Where are the electrons of Th⁵⁵⁺?

Th⁵⁵⁺ (bromine-like thorium) has 35 electrons and a fixed nucleus, with H = Σᵢ(−½∇ᵢ² − 90/rᵢ) + W (continuum, nonrelativistic, atomic units), where W sums 1/rᵢⱼ over 595 pairs. Let n count the electrons within R of the nucleus. Bound ⟨n⟩ in an exact ground state, of energy E, for R = 0.022, 0.078, 0.25 and 0.44 bohr.

Bounds are rounded outwards (lower ones down, upper ones up). The gap and percentages come from the printed numbers.

The Hartree–Fock determinant [Ar] 3d¹⁰ 4s² 4p⁵ ²P° gives E ≤ −22022. So for any number t, a lower bound L on H + tn gives, in the ground state, t⟨n⟩ ≥ L − E ≥ L + 22022. Smearing the 35 electrons to Gaussians of width s lowers their repulsion, and their difference from a screening charge (charges q shaped like exp(−r²/a²)) has a positive Coulomb energy. Dropping that square gives Onsager's inequality W ≥ Σᵢu(rᵢ) − D, with u(r) = maxₛ[Σq erf(r/√(a² + s²))/r − 1/(√(2π)s)] and D = ΣΣqq′/√(π(a² + a′²)). That leaves independent electrons, whose lowest levels we add up. At t = 0, (q, a) = (1.6, 0.016), (5.9, 0.045), (17.2, 0.12), (10.2, 0.27) gives D ≤ 3868.87 (the unrounded sum of self-energies near 63.8, 309, 984, 154 and cross terms near 223, 257, 68.1, 893, 248, 670). At a few radii, with one term for each Gaussian and the smeared electron's self-energy last, adding the terms as rounded:

r | best s | u(r) | screened charge 90 − ru
0.01 | 0.012 | 83 + 141 + 161 + 43 − 33 = 395 | 86.1
0.02 | 0.014 | 65 + 133 + 159 + 42 − 28 = 371 | 82.6
0.05 | 0.023 | 31.6 + 98.9 + 150.4 + 42.0 − 17.3 = 305.6 | 74.7
0.1 | 0.038 | 16.0 + 58.0 + 127.1 + 40.4 − 10.5 = 231.0 | 66.9
0.2 | 0.068 | 8.0 + 29.5 + 82.5 + 35.2 − 5.9 = 149.3 | 60.1
0.5 | 0.20 | 3.20 + 11.79 + 34.32 + 19.68 − 1.99 = 67.00 | 56.5

Lower bounds on the filled levels of −½∇² − 90/r + u are 1s² −3671.68, 2s² −732.83, 2p⁶ −714.48, 3s² −263.69, 3p⁶ −254.87, 3d¹⁰ −238.37, 4s² −130.72, 4p⁵ −126.66, so E ≥ −18430.94 − 3868.87 ≥ −22300. That gap, 278 or 1.3% of the upper bound's size, gets divided by t, so t can't be small, while a large t distorts the atom.

The term tn is a barrier of radius R for t > 0, which bounds the count from below, and a well for t < 0, which bounds it from above. The screening is refitted each time. The table has the best t tried from a round series, and, if that gives information, a smaller and a larger one.

R | t | L | count
0.022 | 700 | −20971 | ≥ 1.5
0.022 | 1500 | −19590 | ≥ 1.6
0.022 | 3000 | −17468 | ≥ 1.5
0.022 | −700 | −23751 | ≤ 2.5
0.022 | −1500 | −25575 | ≤ 2.4
0.022 | −3000 | −29667 | ≤ 2.6
0.078 | 150 | −20846 | ≥ 7.8
0.078 | 300 | −19511 | ≥ 8.3
0.078 | 700 | −16791 | ≥ 7.4
0.078 | −150 | −23888 | ≤ 12.5
0.078 | −300 | −25638 | ≤ 12.1
0.078 | −700 | −31344 | ≤ 13.4
0.25 | 50 | −20908 | ≥ 22.2
0.25 | 100 | −19569 | ≥ 24.5
0.25 | 200 | −17355 | ≥ 23.3
0.25 | −50 | −23737 | ≤ 34.3
0.25 | −100 | −25356 | ≤ 33.4
0.25 | −200 | −28715 | ≤ 33.5
0.44 | 50 | −20644 | ≥ 27.5
0.44 | 100 | −19146 | ≥ 28.7
0.44 | 200 | −16365 | ≥ 28.2
0.44 | −1000 | −57204 | ≤ 35.2 (no information)

For the barrier of height 100 and radius 0.25, (q, a) = (1.7, 0.016), (5.9, 0.046), (14.7, 0.12), (12.8, 0.3) gives D ≤ 3556.64 and, per electron, the lower bounds 1s² −3587.27, 2s² −646.58, 2p⁶ −628.92, 3s² −186.63, 3p⁶ −175.82, 3d¹⁰ −155.14, 4s² −115.90, 4p⁵ −111.78, so H + tn ≥ −16011.50 − 3556.64 ≥ −19569. Hence ⟨n⟩ ≥ (−19569 + 22022)/100 ≥ 24.5. Keeping the screening of t = 0 would give only 24.3.

For the well of depth 100 and radius 0.25, (q, a) = (1.6, 0.016), (5.4, 0.044), (15.3, 0.12), (12.7, 0.17) gives D ≤ 4279.41 and, per electron, the lower bounds 1s² −3757.21, 2s² −817.93, 2p⁶ −799.59, 3s² −346.09, 3p⁶ −338.17, 3d¹⁰ −322.97, 4f⁷ −168.17, so H + tn ≥ −21075.91 − 4279.41 ≥ −25356. Hence ⟨n⟩ ≤ (−25356 + 22022)/(−100) ≤ 33.4. Keeping the screening of t = 0 would give only 33.6.

Taking the best rows, and that the count lies between 0 and 35:

R | subshells with ⟨r⟩ < R | determinant's count | certified count | enclosed charge 90 − ⟨n⟩
0.022 | 1s | 2.0 | 1.6 to 2.4 | 87.6 to 88.4
0.078 | 1s 2s 2p | 10.0 | 8.3 to 12.1 | 77.9 to 81.7
0.25 | 1s 2s 2p 3s 3p 3d | 28.1 | 24.5 to 33.4 | 56.6 to 65.5
0.44 | 1s 2s 2p 3s 3p 3d 4s 4p | 34.0 | 28.7 to 35.0 | 55.0 to 61.3

The intervals span 40%, 38%, 32% and 19% of the determinant's counts. On average at most 6.3 electrons lie beyond 0.44 bohr.